Quenched free energy of a disordered three-leg Ising ladder

Ising spins ± sit on an infinite three-leg ladder. A step adds a row of three, with weight x for each equal pair along a leg, u if its first two spins are equal and v if its last two are. Steps are independently of type A with x = 6, B with x = 1 or C with x = 2, with probabilities 1/2, 1/4 and 1/4, and u = 1 and v = 2 throughout. Bound γ = lim ⟨ln Z⟩/N = −βf per step.

Bounds are rounded outwards (lower ones down, upper ones up), as are the least and greatest ratios below. Gaps come from the printed numbers.

The state is the last row up to reversal of all spins, +++, ++−, +−− or +−+. From the old state (row) to the new (column), the transfer matrices are A = [434 42 84 42; 84 217 84 42; 84 42 434 42; 84 42 84 217], B = [4 2 4 2; 4 2 4 2; 4 2 4 2; 4 2 4 2] and C = [18 6 12 6; 12 9 12 6; 12 6 18 6; 12 6 12 9].

By Jensen, averaging Z itself bounds γ from above: (1/2)A + (1/4)B + (1/4)C = [890 92 184 92; 184 445 184 92; 184 92 890 92; 184 92 184 445]/4 has top eigenvalue (1611 + √559217)/8 ≈ 294.8510, so γ ≤ 5.6865. Multiplying each type's matrix by some c > 0 only adds ⟨ln c⟩ to γ, but can improve this annealed bound (Morita). Annealing shifts the types' frequencies to 0.9567, 0.0096 and 0.0337, and c = (1, 37, 11) counters that. It gives [1214 224 448 224; 448 607 448 224; 448 224 1214 224; 448 224 448 607]/4, with eigenvalue (2493 + √2296193)/8 ≈ 501.0399, and subtracting (1/4) ln 37 + (1/4) ln 11 leaves γ ≤ 4.7145. Such weights on runs of 2 and 3 steps give 4.7078440 and 4.7078418. From below, ln Z is convex in the entries' logarithms, so each entry may be replaced by its geometric mean: [60.68453 12.06202 24.12404 12.06202; 24.12404 30.34226 24.12404 12.06202; 24.12404 12.06202 60.68453 12.06202; 24.12404 12.06202 24.12404 30.34226] has eigenvalue 103.7744, and γ ≥ 4.6422.

End the product of matrices with the column e = (1, 1, 1, 1), which doesn't change γ. A step M after the k steps W multiplies Z by a weighted mean of the ratios of WMe's components to We's, whatever came earlier. So the mean logarithms of the least and greatest ratio bound γ.
k = 0: Ae = (602, 427, 602, 427): 427 to 602; Be = (12, 12, 12, 12): 12; Ce = (42, 39, 42, 39): 39 to 42. So (1/2) ln 427 + (1/4) ln 12 + (1/4) ln 39 ≤ γ ≤ (1/2) ln 602 + (1/4) ln 12 + (1/4) ln 42, or 4.565 ≤ γ ≤ 4.756.
k = 1: AAe = (347704, 211729, 347704, 211729): 495.852 to 577.582; ABe = (7224, 5124, 7224, 5124): 12; ACe = (25032, 17157, 25032, 17157): 2451/61 to 1788/43; BAe = (6524, 6524, 6524, 6524): 1631/3; BBe = (144, 144, 144, 144): 12; BCe = (492, 492, 492, 492): 41; CAe = (23184, 20853, 23184, 20853): 6951/13 to 552; CBe = (504, 468, 504, 468): 12; CCe = (1728, 1593, 1728, 1593): 531/13 to 288/7. The unrounded ratios give 4.670 ≤ γ ≤ 4.718.

Gaps are relative to the plain annealed bound's excess over the last row's midpoint, 0.979.
k | sequences | γ ≥ | γ ≤ | gap | time
1 | 9 | 4.670 | 4.718 | 4.9% | <0.01 s
2 | 27 | 4.699 | 4.710 | 1.1% | <0.01 s
3 | 81 | 4.7059 | 4.7083 | 0.25% | <0.01 s
4 | 243 | 4.70743 | 4.70794 | 0.052% | <0.01 s
5 | 729 | 4.70775 | 4.70787 | 0.012% | <0.01 s
6 | 2,187 | 4.707822 | 4.707846 | 0.0025% | 0.01 s
7 | 6,561 | 4.7078375 | 4.7078426 | 0.00052% | 0.03 s
8 | 19,683 | 4.7078407 | 4.7078418 | 0.00011% | 0.1 s
10 | 177,147 | 4.707841532 | 4.707841582 | 5.1×10⁻⁶% | 0.9 s

The periodic chain ABCA grows at 4.7063 per step, below γ. Long pure stretches, with eigenvalues (777 + 7√2521)/2, 12 and (45 + 9√17)/2, give 4.7177, above γ.